Six neutrons in the 0j15/2 shell with a quadrupole force: bounds on the lowest I = 7 level

Six neutrons occupy one j = 15/2 orbit, a finite basis of 16 states. In MeV,
H = −n₀ − 0.86 n₂ − 0.56 n₄ − 0.17 n₆ + 0.22 n₈ + 0.48 n₁₀ + 0.43 n₁₂ − 0.14 n₁₄,
where n_J counts the pairs of angular momentum J = 0, 2, …, 14. The pair energies are those of a pure quadrupole–quadrupole attraction, rounded. Bound E, the lowest of the 17 levels with total spin I = 7.

Bounds are rounded outwards (lower ones down, upper ones up), and the certificate's collected terms down. Gaps and percentages come from the printed numbers.

⟨H⟩ depends only on the mean n_J ≥ 0, so minimizing it under any conditions that every state obeys bounds E from below. There are 6·5/2 = 15 pairs, so E ≥ 15·(−1) = −15. Written as a sum over pairs, I² fixes X = 6 n₂ + 20 n₄ + 42 n₆ + 72 n₈ + 110 n₁₀ + 156 n₁₂ + 210 n₁₄ at I(I + 1) + 6·4·j(j + 1) = 56 + 1530 = 1586. These sum rules give −8.51, at n₀ ≈ 7.45 and n₁₄ ≈ 7.55.

The square of the rank-k multipole operator (k = 2, …, 15) can't be negative. Recoupled into pairs, it is G_k = 6 + 2 Σ R_k(J) n_J ≥ 0, with R_k(J) = −16{15/2 15/2 J; 15/2 15/2 k} (a 6j symbol). With v particles unpaired (the seniority), the quasi-spin Casimir gives n₀ = (6 − v)(12 − v)/32. The levels divide into 4 with v = 4 and 13 with v = 6, so n₀ ≤ 1/2.

Of these 15 inequalities the minimum violates eight. Each step imposes the violated one that raises the bound most. Only the closest runners-up are named, and bounds come from the unrounded minima.
1. G₃ = 6 − (881790 n₀ + 642694 n₂ + 194470 n₄ − 236642 n₆ − 400722 n₈ − 164970 n₁₀ + 294294 n₁₂ + 248430 n₁₄)/440895 is −13.2 there. Imposing G₃ ≥ 0 gives E ≥ −5.07, at n₄ ≈ 6.94, n₆ ≈ 1.46 and n₁₄ ≈ 6.60. In its place, G₁₅ (which was −8.9) would give −6.04, G₅ (which was −16) would give −6.55 and n₀ ≤ 1/2 would give −7.68.
2. G₄ = 6 + (529074 n₀ + 297882 n₂ − 57214 n₄ − 233478 n₆ − 82278 n₈ + 179010 n₁₀ + 85722 n₁₂ − 248430 n₁₄)/264537 is −2.99 there. Imposing G₄ ≥ 0 gives E ≥ −4.71, at n₀ ≈ 2.45, n₄ ≈ 0.797, n₆ ≈ 5.34 and n₁₄ ≈ 6.41. In its place, G₆ (which was −4.1) would give −4.93 and G₁₄ (which was −1.4) would give −5.00.
3. G₅ = 6 − (25194 n₀ + 9386 n₂ − 8758 n₄ − 7462 n₆ + 6738 n₈ + 4914 n₁₀ − 9438 n₁₂ + 11154 n₁₄)/12597 is −0.86 there. Imposing G₅ ≥ 0 gives E ≥ −4.66, at n₀ ≈ 0.0151, n₂ ≈ 3.61, n₆ ≈ 4.47, n₈ ≈ 0.533 and n₁₄ ≈ 6.37. In its place, n₀ ≤ 1/2 would give −4.67.
Now all 15 hold. For a certificate, subtract the conditions with rounded multipliers, collect terms, and give all 15 pairs the lowest coefficient:
H ≥ H − 0.498 G₃ − 0.265 G₄ − 0.0614 G₅ − 0.00407 (X − 1586)
≥ 1.5086 − 0.4112 n₀ − 0.4112 n₂ − 0.4072 n₄ − 0.4108 n₆ − 0.4104 n₈ − 0.3095 n₁₀ − 0.0044 n₁₂ − 0.4109 n₁₄
≥ 1.5086 − 15·0.4112 ≥ −4.66.
Leaving out one group at a time, the linear program falls to −7.68 without the odd-rank G_k and to −5.07 without the even-rank G_k, and can spare seniority.

Trial states in this sector bound E from above. The best I = 7 vector in 258 determinants (70 ms), with n_J ≈ 0.05, 1.59, 2.01, 1.79, 1.87, 1.84, 1.91, 3.93, gives E ≤ −1.28. (A state of greatest G₂ does as well, to two decimals.) The best vector's excess of 3.38 MeV over −4.66 comes from the certificate's terms (multiplier times value in the unrounded state), led by 0.498·2.55 for G₃ (38%), 0.265·3.47 for G₄ (27%), 0.4068·1.91 for n₁₂ (23%), 0.0614·3.39 for G₅ (6%) and 0.1017·1.84 for n₁₀ (6%).

For O of the form a†a†a† (T1) or a†a†a (T2), the three-body terms of O†O + OO† ≥ 0 cancel, which leaves 40 matrix conditions on the n_J, of size ≤ 8. Step 3 violates 26, above all T2 at rank 9/2. That one implies −35 n₀ + 7 n₂ + 56 n₄ + 34 n₆ + n₈ + 21 n₁₀ + 108 n₁₂ − 71 n₁₄ ≥ 0, where step 3 has −275, and this cut alone gives −4.05. With all 40, a minimum (uncertified) has n_J ≈ 0.27, 1.88, 2.03, 2.26, 1.47, 0.75, 1.55, 4.81.
conditions | E ≥ | gap | time
sum rules | −8.51 | 317% | <1 ms
linear program | −4.66 | 148% | 2 ms
+ T1 | −3.71 | 107% | 30 ms
+ T2 | −2.73 | 64% | 70 ms
Gaps to the upper bound are shares of the 2.28 MeV of binding below 1.00, the mean energy of all states. So −2.73 ≤ E ≤ −1.28 MeV, with the lower bound from the T2 row, whose own certificate isn't printed.

Adding ⟨H⟩ ≤ −1.28 and extremizing each n_J encloses its mean in the true lowest state.
J | linear program | + T1, T2
0 | 0.00 to 0.50 | 0.00 to 0.50
2 | 0.00 to 3.90 | 0.00 to 2.91
4 | 0.00 to 6.19 | 0.00 to 4.00
6 | 0.00 to 6.19 | 0.05 to 4.46
8 | 0.00 to 6.28 | 0.00 to 4.65
10 | 0.00 to 5.51 | 0.03 to 3.57
12 | 0.00 to 5.13 | 0.76 to 3.78
14 | 2.84 to 6.38 | 3.31 to 4.83